Anticommuting sets for six Pauli strings on five qubits

Each site has a spin ½ with Pauli matrices X, Y, Z, and a string is a product of these. Enclose the lowest eigenvalue E₀ of
  (a) H = X₁Y₃ − Z₁Y₄ − Z₂X₃ − X₂Z₃ + Y₁Z₄Z₅ − Z₃Z₄Z₅
  (b) H = −2X₁Y₃ + Z₁Y₄ + Z₂X₃ + X₂Z₃ + 2Y₁Z₄Z₅ − Z₃Z₄Z₅
  (c) H = −X₁Y₃ + 3Z₁Y₄ + Z₂X₃ − X₂Z₃ + 3Y₁Z₄Z₅ − Z₃Z₄Z₅

Bounds are rounded outwards (lower ones down, upper ones up). Percentages come from the rounded numbers as printed.

(a) Giving each term its own lowest eigenvalue, E₀ ≥ −6. These terms anticommute:
  X₁Y₃ with Z₁Y₄, Z₂X₃, X₂Z₃, Y₁Z₄Z₅, Z₃Z₄Z₅
  Z₁Y₄ with Z₃Z₄Z₅
  Z₂X₃ with Z₃Z₄Z₅
A sum Σ aP of mutually anticommuting strings squares to Σ a², so it is at least −√(Σ a²). Splitting the terms into such groups,
  X₁Y₃ − Z₁Y₄ − Z₃Z₄Z₅ ≥ −√(1 + 1 + 1) = −√3
  −Z₂X₃ − X₂Z₃ + Y₁Z₄Z₅ ≥ −3 (term by term)
and E₀ ≥ −3 − √3 ≥ −4.7321.

Putting a = ⟨P⟩ gives Σ⟨P⟩² ≤ 1 on any such set. These inequalities can be added with weights, even where the sets overlap. The weighted sets
  1 × {X₁Y₃, X₂Z₃}
  1 × {X₁Y₃, Y₁Z₄Z₅}
  1 × {X₁Y₃, Z₂X₃, Z₃Z₄Z₅}
  1 × {X₁Y₃, Z₁Y₄, Z₃Z₄Z₅}
add up to 4⟨X₁Y₃⟩² + ⟨Z₁Y₄⟩² + ⟨Z₂X₃⟩² + ⟨X₂Z₃⟩² + ⟨Y₁Z₄Z₅⟩² + 2⟨Z₃Z₄Z₅⟩² ≤ 4. By Cauchy–Schwarz, with each squared coupling divided by its coefficient in that sum,
  ⟨H⟩² ≤ 4·(1/4 + 1 + 1 + 1 + 1 + 1/2) = 19,
so E₀ ≥ −√19 ≥ −4.3589.

For an upper bound, start from the uniform mixture with Z₂X₃ = X₂Z₃ = Z₁Y₄ = 1, Y₁Z₄Z₅ = −1. With c = cos θ and s = sin θ, U = exp(iθG/2) has U†PU = cP + i·sPG if P anticommutes with G. Apply U in turn for
  G = Z₂Y₃Z₄Z₅, c₁ = 15/17, s₁ = 8/17
  G = X₁X₂X₃, c₂ = 40/41, s₂ = −9/41
Only products of the fixed strings have nonzero means in the starting state, so ⟨X₁Y₃⟩ = s₂ = −9/41, ⟨Z₁Y₄⟩ = ⟨Z₂X₃⟩ = c₁c₂ = 600/697, ⟨X₂Z₃⟩ = c₂ = 40/41, ⟨Y₁Z₄Z₅⟩ = −c₂ = −40/41, ⟨Z₃Z₄Z₅⟩ = s₁c₂ = 320/697. This gives ⟨H⟩ = −9/41 − 600/697 − 600/697 − 40/41 − 40/41 − 320/697 = −3033/697 ≤ −4.3515.

Hence −4.3589 ≤ E₀ ≤ −4.3515, a gap of 0.17% of the trial energy's depth below the spectrum's mean (at 0). Numerically (uncertified) E₀ ≈ −4.35250, so the lower bound has 86% of the slack.

(b) Term by term, E₀ ≥ −8. Grouping the terms,
  −2X₁Y₃ + 2Y₁Z₄Z₅ ≥ −√(4 + 4) = −2√2
  Z₁Y₄ − Z₃Z₄Z₅ ≥ −√(1 + 1) = −√2
  Z₂X₃ + X₂Z₃ ≥ −2 (term by term)
and E₀ ≥ −2 − 3√2 ≥ −6.2427.

The weighted sets
  1 × {X₁Y₃, X₂Z₃}
  2 × {X₁Y₃, Y₁Z₄Z₅}
  1 × {X₁Y₃, Z₂X₃, Z₃Z₄Z₅}
  1 × {X₁Y₃, Z₁Y₄, Z₃Z₄Z₅}
add up to 5⟨X₁Y₃⟩² + ⟨Z₁Y₄⟩² + ⟨Z₂X₃⟩² + ⟨X₂Z₃⟩² + 2⟨Y₁Z₄Z₅⟩² + 2⟨Z₃Z₄Z₅⟩² ≤ 5. By Cauchy–Schwarz,
  ⟨H⟩² ≤ 5·(4/5 + 1 + 1 + 1 + 4/2 + 1/2) = 63/2,
so E₀ ≥ −3√14/2 ≥ −5.6125.

For an upper bound, take these blocks side by side (unnormalized, with Z = 1 on ↑):
  |↑↑↑⟩ − i|↑↓↑⟩ − i|↓↑↑⟩ + |↓↓↑⟩ on sites 1, 4 and 5, with ⟨X₁⟩ = ⟨Z₄Z₅⟩ = 0, ⟨Z₁Y₄⟩ = ⟨Y₁Z₄Z₅⟩ = −1
  |↑↑⟩ − |↑↓⟩ − |↓↑⟩ − |↓↓⟩ on sites 2 and 3, with ⟨Y₃⟩ = ⟨Z₃⟩ = 0, ⟨X₂Z₃⟩ = ⟨Z₂X₃⟩ = −1
A term's mean is the product of its parts' means in the blocks. This gives ⟨H⟩ = −1 − 1 − 1 + 2·(−1) = −5.

Hence −5.6125 ≤ E₀ ≤ −5, a gap of 12% of the trial energy's depth below the spectrum's mean (at 0). Numerically E₀ ≈ −5.6050, so the upper bound has 99% of the slack.

(c) Term by term, E₀ ≥ −10. Grouping the terms,
  −X₁Y₃ + 3Z₁Y₄ − Z₃Z₄Z₅ ≥ −√(1 + 9 + 1) = −√11
  Z₂X₃ − X₂Z₃ + 3Y₁Z₄Z₅ ≥ −5 (term by term)
and E₀ ≥ −5 − √11 ≥ −8.3167.

The weighted sets
  1 × {X₁Y₃, X₂Z₃}
  3 × {X₁Y₃, Y₁Z₄Z₅}
  1 × {X₁Y₃, Z₂X₃, Z₃Z₄Z₅}
  3 × {X₁Y₃, Z₁Y₄, Z₃Z₄Z₅}
add up to 8⟨X₁Y₃⟩² + 3⟨Z₁Y₄⟩² + ⟨Z₂X₃⟩² + ⟨X₂Z₃⟩² + 3⟨Y₁Z₄Z₅⟩² + 4⟨Z₃Z₄Z₅⟩² ≤ 8. By Cauchy–Schwarz,
  ⟨H⟩² ≤ 8·(1/8 + 9/3 + 1 + 1 + 9/3 + 1/4) = 67,
so E₀ ≥ −√67 ≥ −8.1854.

For an upper bound, start from the uniform mixture with Z₂X₃ = Z₁Y₄ = Y₁Z₄Z₅ = −1, X₂Z₃ = 1. Apply U for
  G = Z₂Y₃Z₄Z₅, c₁ = 24/25, s₁ = −7/25
Then ⟨X₁Y₃⟩ = 0, ⟨Z₁Y₄⟩ = ⟨Z₂X₃⟩ = −c₁ = −24/25, ⟨X₂Z₃⟩ = 1, ⟨Y₁Z₄Z₅⟩ = −1, ⟨Z₃Z₄Z₅⟩ = −s₁ = 7/25. This gives ⟨H⟩ = 3·(−24/25) − 24/25 − 1 + 3·(−1) − 7/25 = −8.12.

Hence −8.1854 ≤ E₀ ≤ −8.12, a gap of 0.81% of the trial energy's depth below the spectrum's mean (at 0). Numerically E₀ ≈ −8.1844, so the upper bound has 98% of the slack.